Weighted clusters for a Kitaev–Heisenberg-type model on the honeycomb lattice, K = (1, 1, 1), J = −0.2

Spins 1/2 with Pauli matrices σ = (X, Y, Z) sit on the infinite honeycomb lattice. Its 2D cell has eight sites (A1 to A4, B1 to B4), and B3(1,0) is B3 shifted by (1,0) cells. Each cell's twelve bonds form three symmetry classes:
class 1, K₁ = 1: x-bonds A1–B1, A2–B3(1,0), A3–B2(−1,0), A4–B4; y-bonds A1–B1(−1,0), A2–B3, A3–B2, A4–B4(1,0) (making chains)
class 2, K₂ = 1: z-bonds A1–A2, A3–A4 (making dimers)
class 3, K₃ = 1: z-bonds B1–B2, B3–B4(0,−1) (making dimers)
H = Σ K σᵞᵢσᵞⱼ + J Σ σᵢ·σⱼ counts each bond once, with J = −0.2. Here γ is the bond's own axis. Bound the ground-state energy per site, e.

Bounds are rounded outwards (lower ones down, upper ones up). Unless stated otherwise, gaps and percentages come from the printed numbers.

Let k₁, k₂, k₃ be the means of ⟨σᵞσᵞ⟩ over each class and c₁, c₂, c₃ those of ⟨σ·σ⟩ over each class. Then e = k₁ + 0.25 k₂ + 0.25 k₃ − 0.2 c₁ − 0.05 c₂ − 0.05 c₃. A symmetry that permutes the bonds' axes permutes X, Y and Z with them, by a rotation that includes time reversal if the permutation is odd. One bond is diagonal in Bell states, with levels −0.4, −1.2, 0.8, 0.8. Term by term, e ≥ −(3/2) × 1.2 = −1.8000.

Any state bounds e from above. These repeat a unit along the given cell vectors, perhaps with commuting or disjoint gates on top, so that interval arithmetic can evaluate them on the infinite lattice.
optimized unit | repeated by | e ≤
eight unentangled spins | (1,0) (0,1) | −0.6 + 10⁻⁶
eight spins with 12 commuting gates exp(−iθSᶻSᶻ), one a bond, in local axes | (1,0) (0,1) | −0.8367
one 16-site cluster | (2,0) (0,1) | −0.8174
one 16-site cluster joined by three 4-site gates | (2,0) (1,−1) | −0.8678

For Anderson's cluster bound, spread one cell's total couplings, 8 for k₁, 2 for k₂, 2 for k₃, −1.6 for c₁, −0.4 for c₂ and −0.4 for c₃, over the matching terms in a cluster, to make an operator W. Averaged over its symmetry copies, ⟨W⟩ = 8e in the ground state, so e ≥ λ/8 for its lowest eigenvalue λ. The weights can be tuned, and other terms added with weights that cancel over equivalent places, since neither changes that average. These are four of 34 clusters tried with tuned weights, each the best trade-off of bound and simplicity in its size range, except III, picked as a weaker contrast:
I, a class-1 bond with its four neighbours: A1, B1, B2, A2, A1(1,0), B1(−1,0)
II, B1 with its three neighbours and four further sites: B1, B2, A1, A1(1,0), A2, A2(1,0), B1(1,0), B1(−1,0)
III, a hexagon with two of its six neighbours: A1, A2, B3, A2(−1,0), A1(−1,0), B1(−1,0), B2(−1,0), B4(0,−1)
IV, B1 with its three neighbours and seven further sites: B1, B2, A1, A1(1,0), A2, A2(1,0), B3(1,0), A3, A3(1,0), B1(1,0), B1(−1,0)

The table has certified lower bounds on e, with the number of free weights in brackets. The gap is from a row's best bound to the best trial state's energy, relative to that energy's magnitude, 0.8678.
cluster | sites | bonds by class | equal weights | tuned weights | added pair terms | added four-site terms | gap | seconds
I | 6 | 3+1+1 | −1.0480 | −1.0104 (4) | −1.0045 (19) | −1.0045 (39) | 16% | 0.2
II | 8 | 4+2+1 | −1.0544 | −0.9756 (2) | −0.9596 (12) | not run | 11% | 0.2
III | 8 | 4+2+2 | −1.0228 | none free | −1.0192 (1) | none free | 17% | 0.2
IV | 11 | 8+2+1 | −0.9950 | −0.9434 (6) | −0.9235 (34) | not run | 6.4% | 5
On IV, tuned weights close 41% of the gap from −0.9950 and added pair terms 16%. The 6 sites of I beat the 8 of III by 0.0147.

Number the sites of IV from 1 to 11. Each row's terms share its weight evenly.
for | terms | equal weight | mean in a ground state of that W | tuned weight
k₁ | 1–3, 1–4 | 2 | −0.375 | 4.8
k₁ | 2–8, 2–9 | 2 | −0.511 | 1.2
k₁ | 3–11, 4–10 | 2 | −0.740 | 1.8
k₁ | 5–7, 6–7 | 2 | −0.653 | 0.2
k₂ | 3–5, 4–6 | 2 | −0.465 | 2
k₃ | 1–2 | 2 | −0.660 | 2
c₁ | 1–3, 1–4 | −0.4 | 0.188 | −0.9
c₁ | 2–8, 2–9 | −0.4 | 0.274 | −0.3
c₁ | 3–11, 4–10 | −0.4 | 0.617 | −0.4
c₁ | 5–7, 6–7 | −0.4 | 0.527 | 0
c₂ | 3–5, 4–6 | −0.4 | 0.504 | −0.4
c₃ | 1–2 | −0.4 | 0.770 | −0.4
Equal weights let k₁ be −0.740 on 3–11 but −0.375 on the equivalent 1–3. Tuning gives these two terms the weights 0.90 and 2.4, and both means become −0.551 in a mixture of the tuned W's lowest states. With these rounded weights, interval Cholesky factorization proves W ≥ −7.5491, so e ≥ −0.9437. The table's −0.9434 comes from a separate certificate, with the weights tuned to seven decimals.

That optimum still tells apart operators that the lattice makes equivalent. Added terms equalize the sets (a), (b) and (c) in turn, each the best of up to four tried, using six of the 28 further free weights.
set | added terms | mean just before its turn | weight
(a) | X₁X₈, Y₁Y₉ | 0.268 | −0.05
(a) | X₂X₄, Y₂Y₃ | 0.221 | −0.12
(a) | X₉X₁₀, Y₈Y₁₁ | 0.515 | 0.17
(b) | X₃X₄, Y₃Y₄ | −0.258 | 0.51
(b) | X₅X₆, Y₅Y₆ | −0.241 | −0.22
(b) | X₈X₉, Y₈Y₉ | −0.376 | −0.29
(c) | Z₃Z₄ | 0.225 | −0.32
(c) | Z₅Z₆ | 0.333 | 0.21
(c) | Z₈Z₉ | 0.454 | 0.11
The twelve earlier weights are now 4.21, 1.69, 1.86, 0.24, 2, 2, −0.87, −0.31, −0.35, −0.07, −0.4, −0.4. With this rounding, W ≥ −7.4722, so e ≥ −0.9341, a gain of 0.0096. With unrounded weights, the three steps bring 44%, 16% and 40% of the gain. The table's −0.9235 comes from a separate certificate, with all 34 free weights tuned to seven decimals.

The best lower bound is the table's entry for IV with added pair terms, whose certificate isn't printed. So −0.9235 ≤ e ≤ −0.8678, which is 0.2678 to 0.3235 below the unentangled state's −0.6. Diagonalizing 16 sites with periods (2,0) (0,1) gives an uncertified −0.9203.
uncertified mean | optimum of cluster IV | best trial state | difference × coefficient in e
k₁ | −0.5233 | −0.4187 | 0.1046
k₂ | −0.5394 | −0.6424 | −0.0258
k₃ | −0.5138 | −0.6292 | −0.0289
c₁ | 0.4546 | 0.6659 | −0.0423
c₂ | 0.4741 | −0.0354 | 0.0255
c₃ | 0.4438 | −0.0032 | 0.0224
The last column adds up to 0.0555, which differs from cluster IV's gap of 0.0557 owing to rounding.

Retuning cluster IV, without added terms, at other values of J gives these bounds, beside some of its uncertified means:
J | e ≥ | c₁ | c₂ | c₃
−0.8 | −1.4058 | 0.61 | 0.47 | 0.50
−0.6 | −1.2401 | 0.55 | 0.51 | 0.50
−0.4 | −1.0853 | 0.47 | 0.57 | 0.52
0 | −0.8207 | −0.22 | −0.53 | −0.58
0.2 | −1.2683 | −1.44 | −1.72 | −1.59
0.6 | −2.1852 | −1.50 | −1.65 | −1.55
Used as a trial state at another J, the original ground state has energy e + (c₁ + 0.25 c₂ + 0.25 c₃)(J + 0.2), which can't be below that row's bound. Since e ≤ −0.8678, J = 0 gives c₁ + 0.25 c₂ + 0.25 c₃ ≥ (−0.8207 + 0.8678)/0.2 ≥ 0.235 and J = −0.8 gives c₁ + 0.25 c₂ + 0.25 c₃ ≤ (−1.4058 + 0.8678)/(−0.6) ≤ 0.897.